Free energy of the Ising antiferromagnet on the square lattice with axial second neighbours

The infinite square lattice with axial second neighbours has a site at each integer (x,y). Bonds join sites that differ by (1,0), (0,1) or (2,0). Each site has a spin + or −, and δᵢⱼ is 1 for equal spins and 0 otherwise. The Boltzmann weight has a factor (3/4)^δᵢⱼ for each bond. Up to a shift of the energy's zero, that is H = −ΣJσᵢσⱼ with βJ = −0.144. Z sums these weights on a box of N sites with free boundaries. Bound p = lim (ln Z)/N, which is −βf per site.

Bounds are rounded outwards (lower ones down, upper ones up). Gaps and percentages come from the printed numbers.

The best product state found is uniform. By Gibbs–Bogoliubov, p is at least any state's entropy plus its mean log weight, here ln 2 + (3/2) ln(3/4), so p ≥ 0.2616.

Order the sites by y, then x, and write the weight as a product of one factor W per site, which depends on that site and on a few earlier ones, its shield. Summing over the last site turns its W into a number R(shield), and so on backwards, so each site multiplies Z by between min R and max R. Moving a positive factor from some sites in one W to their translates in another leaves p unchanged, and can make R more even. Site 0 is the origin, and its shield is the first k of 1, 2, … = (−1,0), (−2,0), (0,−1), (2,−1), (1,−1), (3,−1), (4,−1), (5,−1), (−3,0), (6,−1), (−4,0), (7,−1), (−5,0). Shield states are listed up to reversing all spins.

With nothing moved, only the sites that interact with site 0 matter.
W = (3/4)^(δ₀₁ + δ₀₂ + δ₀₃), so R(+++) = 27/64 + 1 = 91/64, R(++−) = R(+−+) = R(+−−) = 9/16 + 3/4 = 21/16.
Hence 21/16 ≤ e^p ≤ 91/64, and 0.271 ≤ p ≤ 0.352.

At k = 3, move factors from 1,2 to 0,1.
W = (3/4)^(δ₀₁ + δ₀₂ + δ₀₃) · (16/15)^(δ₀₁ − δ₁₂), so R(+++) = 27/64 + 15/16 = 87/64, R(++−) = 9/16 + 45/64 = 81/64, R(+−+) = 3/5 + 3/4 = 27/20, R(+−−) = 4/5 + 9/16 = 109/80.
Hence 81/64 ≤ e^p ≤ 109/80, and 0.235 ≤ p ≤ 0.310.

At k = 4, move factors from 1,2 to 0,1 and 2,3 to 0,4.
W = (3/4)^(δ₀₁ + δ₀₂ + δ₀₃) · (25/24)^(δ₀₁ − δ₁₂) · (23/22)^(δ₀₄ − δ₂₃), so R(++++) = 1.340, R(+++−) = 1.364, R(++−+) = 0.588 + 0.720 = 1.308, R(++−−) = 1.315, R(+−++) = 1.363, R(+−+−) = 0.586 + 0.784 = 1.370, R(+−−+) = 1.319, R(+−−−) = 1.310.
Hence, rounding outwards, 1.308 ≤ e^p ≤ 1.371, and 0.268 ≤ p ≤ 0.316.

At k = 5, move factors from 1,2 to 0,1; 1,3 to 0,5; 1,5 to 0,4 and 2,3 to 0,4.
W = (3/4)^(δ₀₁ + δ₀₂ + δ₀₃) · (27/26)^(δ₀₁ − δ₁₂) · (30/29)^(δ₀₅ − δ₁₃) · (126/127)^(δ₀₄ − δ₁₅) · (53/51)^(δ₀₄ − δ₂₃), so R(+++++) = 0.422 + 0.903 = 1.325, R(++++−) = 1.331, R(+++−+) = 1.340, R(+++−−) = 1.348, R(++−++) = 1.333, R(++−+−) = 1.327, R(++−−+) = 1.337, R(++−−−) = 1.333, R(+−+++) = 1.338, R(+−++−) = 1.332, R(+−+−+) = 1.342, R(+−+−−) = 1.338, R(+−−++) = 0.8057 + 0.5456 ≈ 1.351, R(+−−+−) = 1.333, R(+−−−+) = 1.344, R(+−−−−) = 1.327.
Hence, rounding outwards, 1.324 ≤ e^p ≤ 1.352, and 0.280 ≤ p ≤ 0.302.

Next, arbitrary moved factors are optimized for each side separately, the lower one by a local search. The upper bound is then the Markov entropy decomposition, which replaces the entropy per site by that of a site given its shield. Gaps are relative to Δ = p − 0.2616, the gain over uniformly random states, which is 0.0290 at the midpoint of the best bounds.
k | shield states | p ≥ | p ≤ | gap/Δ | time
3 | 4 | 0.271 | 0.309 | 131% | 0.04 s
4 | 8 | 0.271 | 0.305 | 117% | 0.05 s
5 | 16 | 0.2859 | 0.2949 | 31% | 0.05 s
6 | 32 | 0.2885 | 0.2927 | 14% | 0.05 s
7 | 64 | 0.2896 | 0.2915 | 6.6% | 0.08 s
9 | 256 | 0.29027 | 0.29092 | 2.2% | 0.1 s
11 | 1,024 | 0.29043 | 0.29076 | 1.1% | 0.5 s
13 | 4,096 | 0.290560 | 0.290630 | 0.24% | 10 s

Adding (1,−1) at k = 5 divides the gap by 3.8, while adding (2,−1) at k = 4 removes 11% of it. The Bethe approximation, 0.2926, lies 6.8% of Δ above the best upper bound. At k = 9, the upper bound is 0.352 with nothing moved, no better with one-site factors, 0.29102 with pairs, no better with triples and 0.29092 with four-site factors, as with all factors.

The local distribution that attains the k = 13 upper bound has, uncertified, ⟨δᵢⱼ⟩ = 0.434, against 0.500 in the product state. With the weight (3/4)^(δᵢⱼ) changed to w^(δᵢⱼ), w = 75/101 gives p ≤ 0.277701 and w = 303/400 gives p ≤ 0.303624. As p is convex in ln w, with slope 3⟨δᵢⱼ⟩, chords to p ≥ 0.290560 prove 0.4307 ≤ ⟨δᵢⱼ⟩ ≤ 0.4377, averaged over bonds. For the entropy s = p − 3⟨δᵢⱼ⟩ ln(3/4) that means 0.6622 ≤ s ≤ 0.6684, out of ln 2 = 0.693.